The spectral gap from a supersymmetric partner

(a) On the line let W = 3 tanh³x + 2 tanh x + 1/2 and H₋ = −d²/dx² + W² − W′. Bound the gap Δ above its ground state.
(b) As in (a), with W = 3 tanh³x + 2 tanh x + 3/2.

Bounds are rounded outwards (lower ones down, upper ones up). Percentages come from the rounded numbers as printed.

(a) With Q = d/dx + W, H₋ = Q†Q annihilates the normalizable exp(−∫W). QQ† has the same spectrum without that zero, so Δ is the lowest level of H = QQ† = −d²/dx² + V, with V = W² + W′. Put t = tanh x ∈ (−1, 1), so that t′ = 1 − t² and V = 9t⁶ + 3t⁴ + 3t³ + 11t² + 2t + 9/4, which tends to 81/4 on the left and 121/4 on the right.

The Bakry–Émery bound Δ ≥ inf 2W′ says nothing, as 2W′ = −18t⁴ + 14t² + 4 gets down to 0.

For real w(x), integrating ‖ψ′ + wψ‖² by parts gives H = A†A + U, with A = d/dx + w and U = V + w′ − w². As A†A ≥ 0, Δ ≥ inf U, and a number lies under U if the difference can be written with no negative term.

With w = at, U = 9t⁶ + 3t⁴ + 3t³ + (−a² − a + 11)t² + 2t + a + 9/4, and inf U is largest near a = 2.46. For w = 5t/2,
  w′ = 5/2 − 5t²/2 and w² = 25t²/4
  U = 9t⁶ + 3t⁴ + 3t³ + 9t²/4 + 2t + 19/4
  U − 25/6 = 9t⁶ + 3t⁴ + 3t³ + 9t²/4 + 2t + 7/12 = (t + 1/2)²[9t²(t − 1/2)² + (15/2)(t − 3/10)² + 3/40] + (57/16)(t + 1/3)² ≥ 0
so Δ ≥ 25/6 > 4.166.

With w = bt + a, U = 9t⁶ + 3t⁴ + 3t³ + (−b² − b + 11)t² + (2 − 2ab)t − a² + b + 9/4, and inf U is largest near a = 0.401 and b = 3.01. For w = 61t/20 + 2/5,
  w′ = 61/20 − 61t²/20 and w² = 3721t²/400 + 61t/25 + 4/25
  U = 9t⁶ + 3t⁴ + 3t³ − 541t²/400 − 11t/25 + 257/50
  U − 159/32 = (t + 1/2)²[9t²(t − 1/2)² + (15/2)(t − 3/10)² + 1/100] + t²/40 ≥ 0
so Δ ≥ 159/32 > 4.968.

No orthogonality is needed for an upper bound on the partner. Take ψ = φ = e^(−x/2) (sech x)^(7/2), so that ψ′/φ = −7t/2 − 1/2. Averaging over the normalized φ², (n + 7)⟨tⁿ⁺¹⟩ = n⟨tⁿ⁻¹⟩ − ⟨tⁿ⟩, so ⟨t⟩ = −1/7, ⟨t²⟩ = 1/7, ⟨t³⟩ = −1/21, ⟨t⁴⟩ = 1/21 and ⟨t⁶⟩ = 5/231. Then
  kinetic = ⟨49t²/4 + 7t/2 + 1/4⟩ = 7/4 − 1/2 + 1/4 = 3/2
  potential = ⟨9t⁶ + 3t⁴ + 3t³ + 11t² + 2t + 9/4⟩ = 15/77 + 1/7 − 1/7 + 11/7 − 2/7 + 9/4 = 1149/308
and Δ ≤ 3/2 + 1149/308 = 1611/308 < 5.231.

So 4.968 ≤ Δ ≤ 5.231, a gap of 5.0% of Δ itself. Numerically (uncertified) Δ ≈ 5.2189. On the same scale the lower bounds 4.166 and 4.968 miss it by 20% and 4.8%, and the upper by 0.23%.

(b) Put t = tanh x ∈ (−1, 1), so that t′ = 1 − t² and V = 9t⁶ + 3t⁴ + 9t³ + 11t² + 6t + 17/4, which tends to 49/4 on the left and 169/4 on the right.

The Bakry–Émery bound Δ ≥ inf 2W′ says nothing, as 2W′ = −18t⁴ + 14t² + 4 gets down to 0.

With w = at², U = 9t⁶ + (3 − a²)t⁴ + (9 − 2a)t³ + 11t² + (2a + 6)t + 17/4, and inf U is largest near a = −2.58. For w = −8t²/3,
  w′ = 16t³/3 − 16t/3 and w² = 64t⁴/9
  U = 9t⁶ − 37t⁴/9 + 43t³/3 + 11t² + 2t/3 + 17/4
  U − 4 = (4/9)(t + 3/4)² + t²(t + 5/6)²[9(t − 5/6)² + 151/18] + t²(19t/54 + 505/1296) ≥ 0
so Δ ≥ 4.

With w = kt³ + bt + a, U = (9 − k²)t⁶ + (−2bk − 3k + 3)t⁴ + (9 − 2ak)t³ + (−b² − b + 3k + 11)t² + (6 − 2ab)t − a² + b + 17/4, and inf U is largest near a = 1.17, b = 2.44 and k = 0.929. For w = t³ + 5t/2 + 6/5,
  w′ = −3t⁴ + t²/2 + 5/2 and w² = t⁶ + 5t⁴ + 12t³/5 + 25t²/4 + 6t + 36/25
  U = 8t⁶ − 5t⁴ + 33t³/5 + 21t²/4 + 531/100
  U − 531/100 = 8t⁶ − 5t⁴ + 33t³/5 + 21t²/4 = 8t²(t² − 3/5)² + (23/5)t²(t + 33/46)² + 3t²/1150 ≥ 0
so Δ ≥ 531/100 = 5.31.

Take ψ = φ = e^(−3x/2) (sech x)^(7/2), so that ψ′/φ = −7t/2 − 3/2. Averaging over the normalized φ², (n + 7)⟨tⁿ⁺¹⟩ = n⟨tⁿ⁻¹⟩ − 3⟨tⁿ⟩, so ⟨t⟩ = −3/7, ⟨t²⟩ = 2/7, ⟨t³⟩ = −4/21, ⟨t⁴⟩ = 1/7 and ⟨t⁶⟩ = 20/231. Then
  kinetic = ⟨49t²/4 + 21t/2 + 9/4⟩ = 7/2 − 9/2 + 9/4 = 5/4
  potential = ⟨9t⁶ + 3t⁴ + 9t³ + 11t² + 6t + 17/4⟩ = 60/77 + 3/7 − 12/7 + 22/7 − 18/7 + 17/4 = 1329/308
and Δ ≤ 5/4 + 1329/308 = 857/154 < 5.565.

So 5.310 ≤ Δ ≤ 5.565, a gap of 4.6% of Δ itself. Numerically (uncertified) Δ ≈ 5.5432. On the same scale the lower bounds 4.000 and 5.310 miss it by 28% and 4.2%, and the upper by 0.39%.